Anticommuting sets for a compass model in a field on a tree of six sites

Each site has a spin ½ with Pauli matrices X, Y, Z, and a string is a product of these. Enclose the lowest eigenvalue E₀ of
  (a) H = 2Y₁Y₂ + 2X₂X₃ + 2Z₂Z₄ + 2Y₄Y₅ + 2X₄X₆ − Z₁ − Z₂ − Z₃ − Z₄ − Z₅ − Z₆
  (b) H = −4Y₁Y₂ − 4X₂X₃ − 4Z₂Z₄ − 4Y₄Y₅ − 4X₄X₆ − X₁ − X₂ − X₃ − X₄ − X₅ − X₆

Bounds are rounded outwards (lower ones down, upper ones up). Percentages come from the rounded numbers as printed.

(a) Giving each term its own lowest eigenvalue, E₀ ≥ −16. These terms anticommute:
  Y₁Y₂ with X₂X₃, Z₂Z₄, Z₁, Z₂
  X₂X₃ with Z₂Z₄, Z₂, Z₃
  Z₂Z₄ with Y₄Y₅, X₄X₆
  Y₄Y₅ with X₄X₆, Z₄, Z₅
  X₄X₆ with Z₄, Z₆
A sum Σ aP of mutually anticommuting strings squares to Σ a², so it is at least −√(Σ a²). Splitting the terms into such groups,
  2Y₁Y₂ + 2X₂X₃ + 2Z₂Z₄ ≥ −√(4 + 4 + 4) = −2√3
  −Z₄ + 2Y₄Y₅ + 2X₄X₆ ≥ −√(1 + 4 + 4) = −3
  −Z₁ − Z₂ − Z₃ − Z₅ − Z₆ ≥ −5 (term by term)
and E₀ ≥ −8 − 2√3 ≥ −11.4642.

Putting a = ⟨P⟩ gives Σ⟨P⟩² ≤ 1 on any such set. These inequalities can be added with weights, even where the sets overlap. The weighted sets
  3 × {Y₁Y₂, Z₁}
  4 × {Y₁Y₂, X₂X₃, Z₂}
  3 × {X₂X₃, Z₃}
  4 × {Y₁Y₂, X₂X₃, Z₂Z₄}
  3 × {Y₄Y₅, Z₅}
  4 × {Z₂Z₄, Y₄Y₅, X₄X₆}
  4 × {Y₄Y₅, X₄X₆, Z₄}
  3 × {X₄X₆, Z₆}
add up to 11⟨Y₁Y₂⟩² + 11⟨X₂X₃⟩² + 8⟨Z₂Z₄⟩² + 11⟨Y₄Y₅⟩² + 11⟨X₄X₆⟩² + 3⟨Z₁⟩² + 4⟨Z₂⟩² + 3⟨Z₃⟩² + 4⟨Z₄⟩² + 3⟨Z₅⟩² + 3⟨Z₆⟩² ≤ 28. By Cauchy–Schwarz, with each squared coupling divided by its coefficient in that sum,
  ⟨H⟩² ≤ 28·(4/11 + 4/11 + 4/8 + 4/11 + 4/11 + 1/3 + 1/4 + 1/3 + 1/4 + 1/3 + 1/3) = 3500/33,
so E₀ ≥ −10.2986.

For an upper bound, take these blocks side by side (unnormalized, with Z = 1 on ↑):
  4|↑↑↑⟩ − |↑↓↓⟩ + |↓↓↑⟩ on sites 1, 2 and 3, with ⟨Z₁⟩ = ⟨Z₃⟩ = 8/9, ⟨Z₂⟩ = 7/9, ⟨Y₁Y₂⟩ = ⟨X₂X₃⟩ = −4/9
  2|↑↑↓⟩ + 2|↑↓↑⟩ − 5|↓↑↑⟩ on sites 4, 5 and 6, with ⟨Z₄⟩ = −17/33, ⟨Z₅⟩ = ⟨Z₆⟩ = 25/33, ⟨X₄X₆⟩ = ⟨Y₄Y₅⟩ = −20/33
A term's mean is the product of its parts' means in the blocks. This gives ⟨H⟩ = 2·(−4/9) + 2·(−4/9) + 2·(7/9)·(−17/33) + 2·(−20/33) + 2·(−20/33) − 8/9 − 7/9 − 8/9 + 17/33 − 25/33 − 25/33 = −2542/297 ≤ −8.5589.

Hence −10.2986 ≤ E₀ ≤ −8.5589, a gap of 20% of the trial energy's depth below the spectrum's mean (at 0). Numerically (uncertified) E₀ ≈ −8.7206, so the lower bound has 91% of the slack.

(b) Term by term, E₀ ≥ −26. These terms anticommute:
  Y₁Y₂ with X₂X₃, Z₂Z₄, X₁, X₂
  X₂X₃ with Z₂Z₄
  Z₂Z₄ with Y₄Y₅, X₄X₆, X₂, X₄
  Y₄Y₅ with X₄X₆, X₄, X₅
Grouping the terms,
  −4Y₁Y₂ − 4X₂X₃ ≥ −√(16 + 16) = −4√2
  −4Z₂Z₄ − 4Y₄Y₅ − 4X₄X₆ ≥ −√(16 + 16 + 16) = −4√3
  −X₁ − X₂ − X₃ − X₄ − X₅ − X₆ ≥ −6 (term by term)
and E₀ ≥ −6 − 4√2 − 4√3 ≥ −18.5851.

The weighted sets
  1 × {Y₁Y₂, X₁}
  1 × {X₃}
  5 × {Y₁Y₂, X₂X₃, Z₂Z₄}
  1 × {Y₁Y₂, Z₂Z₄, X₂}
  1 × {Z₂Z₄, Y₄Y₅, X₄}
  1 × {Y₄Y₅, X₅}
  1 × {X₆}
  5 × {Z₂Z₄, Y₄Y₅, X₄X₆}
add up to 7⟨Y₁Y₂⟩² + 5⟨X₂X₃⟩² + 12⟨Z₂Z₄⟩² + 7⟨Y₄Y₅⟩² + 5⟨X₄X₆⟩² + ⟨X₁⟩² + ⟨X₂⟩² + ⟨X₃⟩² + ⟨X₄⟩² + ⟨X₅⟩² + ⟨X₆⟩² ≤ 16. By Cauchy–Schwarz,
  ⟨H⟩² ≤ 16·(16/7 + 16/5 + 16/12 + 16/7 + 16/5 + 1 + 1 + 1 + 1 + 1 + 1) = 30752/105,
so E₀ ≥ −17.1137.

For an upper bound, start from the state with X₁ = X₂ = X₃ = X₄ = X₅ = X₆ = 1. With c = cos θ and s = sin θ, U = exp(iθG/2) has U†PU = cP + i·sPG if P anticommutes with G. Apply U in turn for
  G = Z₄Y₅, c₁ = 4/5, s₁ = −3/5
  G = Y₁Z₂, c₂ = 4/5, s₂ = −3/5
  G = Y₂Z₄, c₃ = 24/25, s₃ = 7/25
Only products of the fixed strings have nonzero means in the starting state, so ⟨Y₁Y₂⟩ = −s₂ = 3/5, ⟨X₂X₃⟩ = ⟨X₂⟩ = c₂c₃ = 96/125, ⟨Z₂Z₄⟩ = c₂s₃ = 28/125, ⟨Y₄Y₅⟩ = −s₁c₃ = 72/125, ⟨X₄X₆⟩ = ⟨X₄⟩ = c₁c₃ = 96/125, ⟨X₁⟩ = c₂ = 4/5, ⟨X₃⟩ = ⟨X₆⟩ = 1, ⟨X₅⟩ = c₁ = 4/5. This gives ⟨H⟩ = −4·(3/5) − 4·(96/125) − 4·(28/125) − 4·(72/125) − 4·(96/125) − 4/5 − 96/125 − 1 − 96/125 − 4/5 − 1 = −16.88.

Hence −17.1137 ≤ E₀ ≤ −16.88, a gap of 1.4% of the trial energy's depth below the spectrum's mean (at 0). Numerically E₀ ≈ −17.0388, so the upper bound has 68% of the slack. In the numerical ground state the sets have Σ⟨P⟩² ≈ 0.98, 1.00, 1.00, 1.00, 1.00, 0.98, 1.00, 1.00. Equality in the bound would need, among other things, ⟨X₂⟩ ≈ 0.93, ⟨X₄⟩ ≈ 0.93 and ⟨X₁⟩ ≈ 0.93, where that state has 0.79, 0.79 and 0.84.